Lowest level of a dodecomino with repulsive walls

· · A · ·
· B C D ·
E F G H I
J K · L ·

In the union of these 12 unit squares, a particle has the energy ∫|∇ψ|² + ∮αψ², so that ∂ψ/∂n + αψ = 0 on the boundary. Here α = 3 on every wall. Bound the lowest eigenvalue λ, in the continuum. How does λ respond to a change of one wall?

Bounds are rounded outwards (lower ones down, upper ones up). Gaps come from the printed bounds.

A constant ψ gives λ ≤ (3×20)/12 = 5. Along a straight run of squares, the energy per unit probability is at least the lowest level of an interval with the same length and end coefficients.

direction | runs | length | α at the ends | level ≥
along x | A, L | 1 | 3, 3 | 3.906
along x | BCD | 3 | 3, 3 | 0.741
along x | EFGHI | 5 | 3, 3 | 0.308
along x | JK | 2 | 3, 3 | 1.421
along y | ACG, BFK, DHL | 3 | 3, 3 | 0.741
along y | EJ | 2 | 3, 3 | 1.421
along y | I | 1 | 3, 3 | 3.906

No square's two runs are cheaper than F's, so slicing gives λ ≥ 1.049.

From above, try a piecewise bilinear ψ with these corner values:

 ·  ·  0  1  ·  ·
 ·  2  8  7  2  ·
 1  8 20 17  5  0
 4 13  9  6  4  0
 1  4  1  0  1  ·

Summed over A to L, ∫|∇ψ|² = (298 + 1008 + 754 + 736 + 484 + 406 + 780 + 610 + 124 + 468 + 508 + 132)/6 = 3154/3 and ∫ψ² = (724 + 3744 + 6460 + 2518 + 1762 + 5764 + 6474 + 2584 + 244 + 1314 + 1894 + 336)/36 = 16909/18. The integral of ψ² is 914/3 where α = 3. So λ ≤ 35376/16909 ≤ 2.093.

Hersch's method gives each shared edge its own number p, and adds p∫ψ² over that edge to the energy on one side and −p∫ψ² on the other, which changes nothing in total. Each square then separates into intervals with these Robin coefficients at their ends (α at walls), and λ is at least the lowest square's level. The table gives each interval's two coefficients and its ground state, with rounded constants and coordinates measured within the square, and adds up the exact levels, each rounded down.

square | x ends: ground state | y ends: ground state | level ≥
A | (3, 3): sin(1.98x + 0.58) | (−1.53, 3): sinh(1.48(1−y) + 0.54) | 3.906 − 2.181 = 1.725
B | (3, −0.35): sin(0.909x + 0.29) | (−0.32, 3): sin(0.939(1−y) + 0.30) | 0.826 + 0.881 = 1.707
C | (0.35, 0.54): cos(0.906x − 0.37) | (−0.07, 1.53): sin(0.944(1−y) + 0.55) | 0.820 + 0.891 = 1.711
D | (−0.54, 3): sin(0.675(1−x) + 0.22) | (−0.1, 3): sin(1.12(1−y) + 0.36) | 0.455 + 1.262 = 1.717
E | (3, −0.81): sinh(0.373x + 0.13) | (0.3, 3): sin(1.36(1−y) + 0.43) | −0.140 + 1.853 = 1.713
F | (0.81, 0.06): cos(0.839x − 0.77) | (0.84, 0.32): cos(1.00y − 0.70) | 0.704 + 1.009 = 1.713
G | (−0.06, 0.27): cos(0.425x + 0.14) | (3, 0.07): sin(1.24y + 0.39) | 0.180 + 1.528 = 1.708
H | (−0.27, 1.53): sin(0.768(1−x) + 0.46) | (1.53, 0.1): cos(1.06y − 0.97) | 0.589 + 1.122 = 1.711
I | (−1.53, 3): sinh(1.48(1−x) + 0.54) | (3, 3): sin(1.98y + 0.58) | −2.181 + 3.906 = 1.725
J | (3, −0.36): sin(0.899x + 0.29) | (3, −0.3): sin(0.958y + 0.31) | 0.807 + 0.918 = 1.725
K | (0.36, 3): sin(1.39(1−x) + 0.43) | (3, −0.84): sinh(0.459y + 0.15) | 1.932 − 0.211 = 1.721
L | (3, 3): sin(1.98x + 0.58) | (3, −1.53): sinh(1.48y + 0.54) | 3.906 − 2.181 = 1.725

Hence λ ≥ 1.707, set by B. Subdividing tightens this. Each row below uses the optimal p on its grid for the lower bound, and Rayleigh–Ritz with piecewise biquadratic functions for the upper one. Graded parts grow as 1:3:5:… from both ends.

parts per side | numbers p | functions | lower | upper | gap/upper | time
1 | 14 | 69 | 1.713 | 1.782 | 3.9% | 10 ms
2 equal | 76 | 233 | 1.748 | 1.776 | 1.6% | 20 ms
4 graded | 344 | 849 | 1.7655 | 1.7735 | 0.45% | 30 ms
8 graded | 1456 | 3233 | 1.7710 | 1.7733 | 0.13% | 0.1 s
16 graded | 5984 | 12609 | 1.77264 | 1.77320 | 0.032% | 0.4 s

With a single wall changed, the same two methods give these enclosures of λ, for seven of the 18 walls.

wall | α | lower | upper
right of I | 3 → 0 | 1.764 | 1.766
bottom of JK | 3 → 0 | 1.550 | 1.552
top of D | 3 → 0 | 1.624 | 1.627
right of L | 3 → 0 | 1.736 | 1.738
left of L | 3 → 0 | 1.717 | 1.719
right of A | 3 → 0 | 1.696 | 1.698
right of K | 3 → 0 | 1.642 | 1.644